Bosons with three-body repulsion on the simple orthorhombic lattice at fixed chemical potential: moment bootstrap

Each site of the infinite simple orthorhombic lattice holds any number of bosons, n = b†b. A site has 2 a-axis bonds, 2 b-axis bonds and 2 c-axis bonds.
H = −Σ_a-axis (b_i†b_j + h.c.) − 3 Σ_b-axis (b_i†b_j + h.c.) − 2 Σ_c-axis (b_i†b_j + h.c.) + 20 Σ n_i(n_i − 1) + (40/3) Σ n_i(n_i − 1)(n_i − 2) − 27 Σ n_i.
Bound e, the lowest energy per site over all particle numbers.

Bounds and proved ranges are rounded outwards (lower ends down, upper ends up). Gaps come from the rounded bounds.

For a first lower bound, dropping (b_i − b_j)†(b_i − b_j) ≥ 0 from every bond leaves 20n(n − 1) + (40/3)n(n − 1)(n − 2) − 39n on each site. For n = 0, 1, 2, … this convex function starts 0, −39, −38, 83, so e ≥ −39.

Trial states give the upper bounds −30.13 from a mean-field product with ⟨n⟩ = 1.23 and |⟨b⟩| = 0.83; −30.32 from a product of clusters of 4 sites.

The bootstrap works with the moments of a large periodic lattice's ground state, which stays a ground state when averaged over the space group, complex conjugation and the global phase. Let 1 be a neighbour of site 0 across an a-axis bond, 2 be a neighbour across a b-axis bond and 3 be a neighbour across a c-axis bond, and average over the choices. Then
e = −27⟨n⟩ + 20⟨b†²b²⟩ + (40/3)⟨b†³b³⟩ − 2⟨b₀†b₁⟩ − 6⟨b₀†b₂⟩ − 4⟨b₀†b₃⟩.
Minimizing this under constraints that the ground state obeys gives a lower bound. For any operators O, the matrix ⟨O†O′⟩ is positive (positivity), and ⟨[H, O]⟩ = 0 (stationarity). As no O can lower the energy, the matrix G(O, O′) = ½⟨O†[H, O′] + O′†[H, O]⟩ is positive too (stability). For example,
G(b, b) = 27⟨n⟩ − 40⟨b†²b²⟩ − 40⟨b†³b³⟩ + 2⟨b₀†b₁⟩ + 6⟨b₀†b₂⟩ + 4⟨b₀†b₃⟩
G(b†, b†) = −27 + 53⟨n⟩ + 160⟨b†²b²⟩ + 40⟨b†³b³⟩ − 2⟨b₀†b₁⟩ − 6⟨b₀†b₂⟩ − 4⟨b₀†b₃⟩
G(n, n) = 2⟨b₀†b₁⟩ + 6⟨b₀†b₂⟩ + 4⟨b₀†b₃⟩
G(b², b²) = 14⟨b†²b²⟩ − 160⟨b†³b³⟩ − 80⟨b†⁴b⁴⟩ + 4⟨b₀†²b₀b₁⟩ + 12⟨b₀†²b₀b₂⟩ + 8⟨b₀†²b₀b₃⟩
G(b†b², b†b²) = −13⟨b†²b²⟩ − 253⟨b†³b³⟩ − 240⟨b†⁴b⁴⟩ − 40⟨b†⁵b⁵⟩ + 4⟨b₀†²b₀b₁⟩ + 12⟨b₀†²b₀b₂⟩ + 8⟨b₀†²b₀b₃⟩ + 2⟨b₀†³b₀²b₁⟩ + 6⟨b₀†³b₀²b₂⟩ + 4⟨b₀†³b₀²b₃⟩
G(b†², b†²) = −28 + 904⟨n⟩ + 1906⟨b†²b²⟩ + 800⟨b†³b³⟩ + 80⟨b†⁴b⁴⟩ − 8⟨b₀†b₁⟩ − 24⟨b₀†b₂⟩ − 16⟨b₀†b₃⟩ − 4⟨b₀†²b₀b₁⟩ − 12⟨b₀†²b₀b₂⟩ − 8⟨b₀†²b₀b₃⟩
G(b, b†b²) = −13⟨b†²b²⟩ − 120⟨b†³b³⟩ − 40⟨b†⁴b⁴⟩ + 2⟨b₀†²b₀b₁⟩ + 6⟨b₀†²b₀b₂⟩ + 4⟨b₀†²b₀b₃⟩

The first rung is positivity for the operators 1, b₀², b₀³, and b, b† and n on site 0 and its 6 neighbours. Later rungs add stationarity and stability, which grow with the moments in use, and these groups of operators with their adjoints (not counting any that the first rung has):
hops (12 operators): b_i†b_j, n_j on bonds at site 0
far (36 operators): b within two steps
cubics (62 operators): b_i, n_i b_i, n_i b_j, b_i†b_j² on the hops' bonds
pairs (25 operators): b_i², b_i b_j there
quartics (37 operators): b_i†²b_i², b_i†²b_i b_j, n_i n_j there
integers: ⟨O†(n₀ − m)(n₀ − m − 1)O′⟩ is positive, for m = 0…3 and O of degree 2 or less
Each dual certificate is checked in interval arithmetic. Its residual is controlled by a priori bounds ⟨b†ᵏbᵏ⟩ ≤ 2.0, 2.0, 1.2, 0.73, … for k = 1, 2, …, which follow from G(bᵏ, bᵏ) ≥ 0.

Each row keeps the earlier constraints. Where there was a choice, the first column shows the gap that each candidate would leave, and the best was taken. Gaps to −30.32 are relative to the size of the best trial state's hopping energy, which is 8.51.
gap if added | added | moments | largest matrix | e ≥ | gap | seconds (other candidates excluded)
– | first rung | 21 | 8 | −43.52 | 155% | 0.04
– | stationarity and stability | 49 | 8 | −43.52 | 155% | 0.03
hops 55%, far 155%, cubics 44%, pairs 155%, quartics 119%, integers 102% | cubics | 202 | 38 | −34.04 | 44% | 0.2
hops 29%, far 43%, pairs 44%, quartics 29%, integers 29% | hops | 373 | 38 | −32.76 | 29% | 0.3
far 28%, pairs 29%, quartics 23%, integers 23% | integers | 395 | 38 | −32.28 | 23% | 0.8
far 22%, pairs 21%, quartics 18% | quartics | 671 | 57 | −31.87 | 18% | 1
far 16%, pairs 17% | far | 778 | 57 | −31.66 | 16% | 2
– | pairs | 883 | 57 | −31.60 | 15% | 3
The last rung has 39 stationarity equations. Its gap is 22% without integers, 22% without stability, 21% without hops, 19% without quartics, 19% without cubics, 17% without far, 16% without pairs and still 15% without stationarity.

Some optimal moments of the first and last rungs follow. They are uncertified, and quantities at an optimum use their unrounded values. Extremizing a moment on the last rung, with the energy held below the best trial state's, proves a range for it. A dash marks a first-rung moment that isn't in e.
moment | first rung | last rung | proved range
⟨n⟩ | 1.47 | 1.25 | 1.03 to 1.49
⟨b†²b²⟩ | 0.70 | 0.58 | 0.19 to 1.01
⟨b₀†b₁⟩ | 1.47 | 0.74 | −0.01 to 0.99
⟨b₀†b₂⟩ | 1.47 | 0.82 | 0.43 to 1.02
⟨b₀†b₃⟩ | 1.47 | 0.78 | 0.32 to 1.01
⟨n₀n₁⟩ | – | 1.53 | 1.03 to 2.19
⟨b†³b³⟩ | 0.00 | 0.01 | −0.01 to 0.12
The density is strictly between 1 and 2, which excludes a Mott insulator of integer filling. In all, −31.60 ≤ e ≤ −30.32. Fitted to the last rung's moments, the operator A ≈ b₀ + 1.48n₀b₀ − 0.34 Σ_a-axis b_j − 0.7 Σ_b-axis b_j − 0.51 Σ_c-axis b_j + 0.17n₀ Σ_a-axis b_j + 0.26n₀ Σ_b-axis b_j + 0.21n₀ Σ_c-axis b_j − 0.072 Σ_a-axis n_j b_j − 0.26 Σ_b-axis n_j b_j − 0.01 Σ_c-axis n_j b_j has ⟨A†A⟩ = 0.037 before rounding, against 1.3 for its first term alone, so its square is a nearly tight constraint.

With stationarity, stability, cubics, hops and integers added, at other chemical potentials:
coefficient of Σ n | e ≥ | trial state's e | ⟨n⟩
−7 | −10.56 | −9.43 | 0.64 to 1.10
−17 | −20.49 | −18.98 | 0.84 to 1.32
−37 | −46.14 | −43.66 | 1.16 to 1.77
−47 | −61.79 | −59.06 | 1.34 to 1.94